Is there a gap in a qubit chain with the moves 0001 ↔ 1100 ↔ 1110 and 0110 ↔ 1011?

Each site of an infinite chain has the states |0⟩, |1⟩, and H = Σhᵢ, where hᵢ acts on 4 consecutive sites as P₁ + P₂ + P₃, with orthogonal projectors on
P₁: |0001⟩ − 2|1100⟩ − |1110⟩
P₂: |0110⟩ − |1011⟩
P₃: the span of |1000⟩, |1001⟩, |1010⟩
Bound Δ, the infimum of the positive spectrum over all finite defects and domain walls between zero-energy states.

All bounds are rounded outwards (lower ones down, upper ones up).

Up to period 3, the repeating patterns on which no term acts are 0 and 1.

Upper bounds. H maps a finite defect in such patterns only to other shapes and positions of it, and any positive level among these is at least Δ (z is the Bloch phase per step, tried at ±1). A search of hundreds of defects for low levels gave this example:
- …000 1001000 111… reaches more than 1000 shapes. Keeping 3, 10, 40, 200, 1000 of them, always adding the narrowest neighbour (widths up to 8, 8, 8, 9, 12), and minimizing ⟨H²⟩/⟨H⟩, which ignores zero modes, gives Δ ≤ 1.96, 1.36, 0.114, 0.0917, 0.0851, the last at z = 1.

On 5 sites, h₁+h₂ splits the strings on which it acts into connected classes:
00001 01100 01110 10110 11011: [[1,−2,−1,0,0], [−2,7,2,−3,0], [−1,2,1,0,0], [0,−3,0,6,−3], [0,0,0,−3,3]]/6, characteristic polynomial x²(x − 1)(12x² − 24x + 5), eigenvalues 0 (×2), (6 − √21)/6, 1, (6 + √21)/6
00010 10001 11000 11100 11110: [[1,0,−2,−1,0], [0,7,0,−2,−1], [−2,0,10,2,0], [−1,−2,2,5,2], [0,−1,0,2,1]]/6, characteristic polynomial x(18x⁴ − 72x³ + 91x² − 38x + 3), eigenvalues 0, 0.102, 0.629, 1.37, 1.90
00011 11001 11101: [[1,−2,−1], [−2,10,2], [−1,2,1]]/6, characteristic polynomial x(3x² − 6x + 1), eigenvalues 0, (3 − √6)/3, (3 + √6)/3
00110 01011 (and 1 more with this spectrum): [[1,−1], [−1,1]]/2, eigenvalues 0, 1
01000 (and 8 more with this spectrum): 1

On 7 sites, h₁+h₂+h₃+h₄ has these classes:
the 85 strings connected to 0000001: eigenvalues 0, 0.00980, 0.0163, 0.0174, 0.0481, …
0000011 0011001 0011101 0101101 0110111 1011111: [[1,−2,−1,0,0,0], [−2,13,2,−3,0,0], [−1,2,1,0,0,0], [0,−3,0,6,−3,0], [0,0,0,−3,6,−3], [0,0,0,0,−3,3]]/6, characteristic polynomial x(24x⁵ − 120x⁴ + 192x³ − 112x² + 21x − 1), eigenvalues 0, 0.0720, 0.215, 0.709, 1.54, …
0001101 0010111 1100101 1110101: [[4,−3,−2,−1], [−3,3,0,0], [−2,0,10,2], [−1,0,2,7]]/6, characteristic polynomial (x − 1)²(12x² − 24x + 1), eigenvalues (6 − √33)/6, 1 (×2), (6 + √33)/6
0010000 (and 10 more with this spectrum): 1
0100110 0101011 (and 1 more with this spectrum): [[3,−1], [−1,3]]/2, eigenvalues 1, 2
0101000 (and 13 more with this spectrum): 2

Lower bounds. Let εₘ be the least nonzero level of m consecutive terms with open ends. Terms more than 3 apart commute, so their products are ≥ 0, and ‖h‖ ≤ 1. Squaring the block and adding its translates, as Knabe did, then gives Δ ≥ (mεₘ − 3²)/(m − 3), which no length below makes positive. A semidefinite program also looks for a γ for which H² − γH splits into positive m-term pieces and positive distant products, so Δ ≥ γ.
m | largest matrix | εₘ ≥ | in the class of | unknowns in the program | γ | seconds
4 | 85 | 0.00979 | 0000001 | 195 | fails (≈ −0.28) | 0.2
5 | 210 | 0.0162 | 00000001 | 3626 | fails (≈ −0.054) | 9
6 | 448 | 0.0175 | 000000001 | – | not run | 0.1

So Δ ≤ 0.0851, and none of these lower bounds is positive.